Quantum bond vibrations in the dication of [3]radialene, C₆H₆²⁺

In a Su–Schrieffer–Heeger model without Coulomb terms, 4 π electrons in all, each of spin ½, move on 6 carbon atoms, bonded along 1–2–3–4, 2–5–6, 3–5. The one-electron matrix h has −t on each of the 6 bonds, and each t is the coordinate of its own untruncated oscillator, with the potential (t − 1)²/κ and the quantum ω. In units of an unstrained bond's hopping, κ = 0.5 and ω = 0.05. Enclose the ground energy E, counted from the free oscillators' zero-point energy.

Bounds are rounded outwards (lower ones down, upper ones up), and both terms of a bond's energy are rounded so as to lower it. The tables' gaps come from the printed numbers.

At t = 1, det(x + h) = (x² − 2x − 1)(x² + x − 1)². The occupied Hückel levels are −2.414, −0.618, which give −6.064. A Lewis structure that doubles 1–2, 3–4, at t = 1.5, gives E ≤ −2·2.5 = −5.

At any geometry the electrons' energy is at least −tr|X| − 2μ, with X = h − μ, and tr|X| ≤ tr(A + XA⁻¹X)/2 for every matrix A > 0. That is quadratic in the t's, so H lies above a set of softened harmonic oscillators. For μ = 0 and a diagonal A, each atom adds −A/2. A bond gains −ct², with c the mean of 1/A on its two atoms, and its ground energy is −c/(1 − κc) + (ω/2)(√(1 − κc) − 1).
A = 1.9, as in McClelland's bound, gives E ≥ −6·0.95 − 6(0.7143 + 0.0036) = −10.0074. Better, take A = 1.4 on the three atoms with one bond and 2.3 on the three atoms with three bonds:
three bonds of type 1–3: c = 185/322, 1 − κc = 459/644, energy −0.8062 − 0.0039
three bonds of type 3–3: c = 10/23, 1 − κc = 18/23, energy −0.5556 − 0.0029
So E ≥ −(3·1.4 + 3·2.3)/2 − 3·0.8101 − 3·0.5585 = −9.6558.

From above, relaxing the bonds to t = 1 + κp, with p the bond order, moves the levels to −3.01, −0.91, at an elastic cost of 0.887. From the unrounded levels, that determinant gives E ≤ −6.939, and mixing in states with one phonon and one electron–hole pair gives E ≤ −6.953 (20 ms). The unrounded levels' HOMO–LUMO gap goes from 0 to 0.214. The tables give upper minus lower bound relative to the upper bound's gain over Hückel, here 0.889. The choice A = |X|, with μ at the Fermi level, makes the inequality exact at one geometry. At the relaxed one its diagonal is 0.96, 2.02, 2.09, 1.13, 2.09, 1.13. The first two rows are worked above, and the last bound is a separate certificate with a full matrix A.
A | E ≥ | gap
a number | −10.0074 | 344%
by number of bonds | −9.6558 | 304%
|X| with every t ≈ 1.25 | no bound: A is singular | undefined
|X| at the relaxed geometry | no bound: the oscillators are unstable | undefined
optimized (0.1 s) | −7.156 | 23%

The optimized A leaves frequencies of 0.07, 0.28, 0.28, 0.67, 0.67, 0.87 times ω. Against the determinant it loses 0.217, 63% of that in the potential's minimum and 37% in zero-point energy, while the phonon admixture gains 0.014. Uncertified:
bonds | relaxed t | mean t in the lower bound
1–2 | 1.10 | 1.27
2–3, 2–5 | 1.28 | 1.23
3–4, 5–6 | 1.36 | 1.27
3–5 | 1.13 | 1.23

one change | range of relaxed t | E ≥, relaxed A | E ≥, optimized A | E ≤ | gap
ω = 0.03 | as above | unstable | −7.124 | −6.948 | 20%
ω = 0.3 | as above | unstable | −7.478 | −6.998 | 51%
ω = 0.5 | as above | unstable | −7.671 | −7.022 | 68%
ω = 1 | as above | unstable | −8.059 | −7.067 | 99%
κ = 0.1 | 1.02 to 1.07 | unstable | −6.322 | −6.243 | 44%
κ = 0.2 | 1.04 to 1.14 | unstable | −6.532 | −6.420 | 31%
κ = 0.3 | 1.06 to 1.21 | unstable | −6.739 | −6.597 | 27%
κ = 1.2 | 1.20 to 1.91 | unstable | −8.688 | −8.221 | 22%
κ = 1.5 | 1.23 to 2.16 | unstable | −9.383 | −8.774 | 22%